Bounds on the magnetization of the Kondo lattice model on the sawtooth chain at n = 1

Spin-½ electrons move on an infinite one-dimensional lattice with sites A and B in each cell. Each site i also has a localized spin ½, labelled i′. Each cell's bonds, with the far end's cell offset in brackets, are of two types:
  α (base): A–A(1)
  β (teeth): A–B, B–A(1)
Coordination numbers are 4 for A, and 2 for B.

  H = −Σ_bonds t T_ij + Σ_sites J_K S_i·S_i′,

with T_ij = Σ_σ (c†_iσ c_jσ + h.c.), n_i = n_i↑ + n_i↓ and S_i the spin at i. Here t = 1 and J_K = 1. There is n = 1 electron per site. Let m be twice the total Sᶻ per site, and e(m) the lowest energy per site at that m. How large can m be in a ground state, with and without a field term −b m?

Bounds are rounded outwards (lower ones down, upper ones up), the lines' intercepts down and trial values Φ up; a tiny safety margin can shift even round values. Percentages come from the printed numbers, and the percentage of saturation is rounded up.

Lower bounds come from Anderson's argument. In a symmetry-averaged state equivalent terms have equal means, so one cell of H − μ Σ n_i − 2bSᶻ has the same mean as any cluster operator h with the same total coefficient for each type of term. That mean is at least the lowest level of h over all particle numbers. The coefficients are optimized on the sites A0 B0 A1, and then on A0 B0 A1 B1 A2, there with T_ij and S_i·S_j allowed on further pairs, in 5 s a point. Sites are named by position, so B1 is site B of cell 1. Upper bounds are from matrix-product states of bond dimension up to 56. The gap between the two is given relative to the energy 0.835 that the lowest trial state gains over uncorrelated sites, filled at random so as to minimize just the on-site terms. These have energy −0.750.

At m = 1/2, with sites numbered from 1 as listed, the coefficients on three sites, at μ = 0.67 and b = 0.05, round to
  h = −T_13 − 2(T_12 + T_23)/2 + (S_1·S_1′ + S_3·S_3′)/2 + S_2·S_2′ − 0.67(n_1 + n_3)/2 − 0.67 n_2 − 0.1(Sᶻ_1 + Sᶻ_3)/2 − 0.1(Sᶻ_1′ + Sᶻ_3′)/2 − 0.1 Sᶻ_2 − 0.1 Sᶻ_2′.
With 0, 1, 2, … electrons the lowest levels are about −0.10, −2.88, −5.043, −5.045, −4.63, −3.74, −2.78. The proved minimum gives e ≥ [−5.0454 + 0.67 × 2 + 0.05]/2 ≥ −1.828.

At m = 5/3, the coefficients on three sites, at μ = −0.627 and b = 2.877, round to
  h = −T_13 − 2(T_12 + T_23)/2 + (S_1·S_1′ + S_3·S_3′)/2 + S_2·S_2′ + 0.627(n_1 + n_3)/2 + 0.627 n_2 − 5.754(Sᶻ_1 + Sᶻ_3)/2 − 5.754(Sᶻ_1′ + Sᶻ_3′)/2 − 5.754 Sᶻ_2 − 5.754 Sᶻ_2′.
The levels are about −5.75, −9.17, −9.754, −9.754, −9.744, −7.12, −3.25. The proved minimum gives e ≥ [−9.7541 − 0.627 × 2 + 2.877 × 10/3]/2 ≥ −0.710.

The table's other lower bounds, including all those on 5 sites, come from separate certificates that are not shown. Unless stated otherwise, what follows uses the better lower bound in each row. Full polarization is m = 2. Each certificate holds at every m, as a line of slope b below e(m).
m | lower bound, 3 sites | lower bound, 5 sites | upper bound | gap | the better bound's line
0 | −1.849 | −1.658 | −1.585 | 8.7% | −1.658
1/2 | −1.828 | −1.651 | −1.577 | 8.9% | −1.676 + 0.05m
1 | −1.672 | −1.566 | −1.536 | 3.6% | −1.94 + 0.374m
4/3 | −1.526 | −1.298 | −1.194 | 12% | −3.246 + 1.461m
3/2 | −1.189 | −1.036 | −0.953 | 9.9% | −3.561 + 1.683m
5/3 | −0.710 | −0.708 | −0.628 | 9.6% | −5.447 + 2.843m
The fully polarized state is a single product state, with e(2) = 0.25 exactly.

Without a field, no line may lie above a trial energy at the ground state's m. Here the state with m = 0 reaches −1.585, so m ≤ (−1.585 + 1.940)/0.374 ≤ 0.95. That is 48% of saturation at most. By convexity and spin reversal e(0) is the minimum, so full polarization costs at least 0.250 + 1.585 = 1.835 and at most 0.250 + 1.658 = 1.908 per site. To beat the state with m = 5/3, saturation needs b ≥ (0.250 + 0.628)/(1/3) ≥ 2.634.

In a field, m minimizes e − bm. A line a + sm and a trial value Φ of e − bm then require a + (s − b)m ≤ Φ.
  At b = 0.6 the state with m = 1 reaches −2.136, so m ≥ (−2.136 + 1.940)/(0.374 − 0.6) ≥ 0.86 and m ≤ (−2.136 + 3.246)/(1.461 − 0.6) ≤ 1.29.
  At b = 1.1 the state with m = 4/3 reaches −2.660, so m ≥ (−2.660 + 1.940)/(0.374 − 1.1) ≥ 0.99 and m ≤ (−2.660 + 3.561)/(1.683 − 1.1) ≤ 1.55.
  At b = 1.7 the state with m = 3/2 reaches −3.503, so m ≥ (−3.503 + 1.940)/(0.374 − 1.7) ≥ 1.17 and m ≤ (−3.503 + 5.447)/(2.843 − 1.7) ≤ 1.71.
  At b = 2.3 the state with m = 5/3 reaches −4.461, so m ≥ (−4.461 + 3.561)/(1.683 − 2.3) ≥ 1.45 and m ≤ (−4.461 + 5.447)/(2.843 − 2.3) ≤ 1.82.

Convexity also brackets the field that holds a given m between chords (lower limits under 0.01 are left out):
  m = 1/2: b ≤ (−1.536 + 1.651)/0.5 ≤ 0.23
  m = 1: b ≥ (−1.566 + 1.577)/0.5 ≥ 0.02 and b ≤ (−1.194 + 1.566)/(1/3) ≤ 1.12
  m = 4/3: b ≥ (−1.298 + 1.536)/(1/3) ≥ 0.71 and b ≤ (−0.628 + 1.298)/(1/3) ≤ 2.01
  m = 3/2: b ≥ (−1.036 + 1.536)/0.5 ≥ 1.00 and b ≤ (−0.628 + 1.036)/(1/6) ≤ 2.45
  m = 5/3: b ≥ (−0.708 + 0.953)/(1/6) ≥ 1.47 and b ≤ (0.250 + 0.708)/(1/3) ≤ 2.88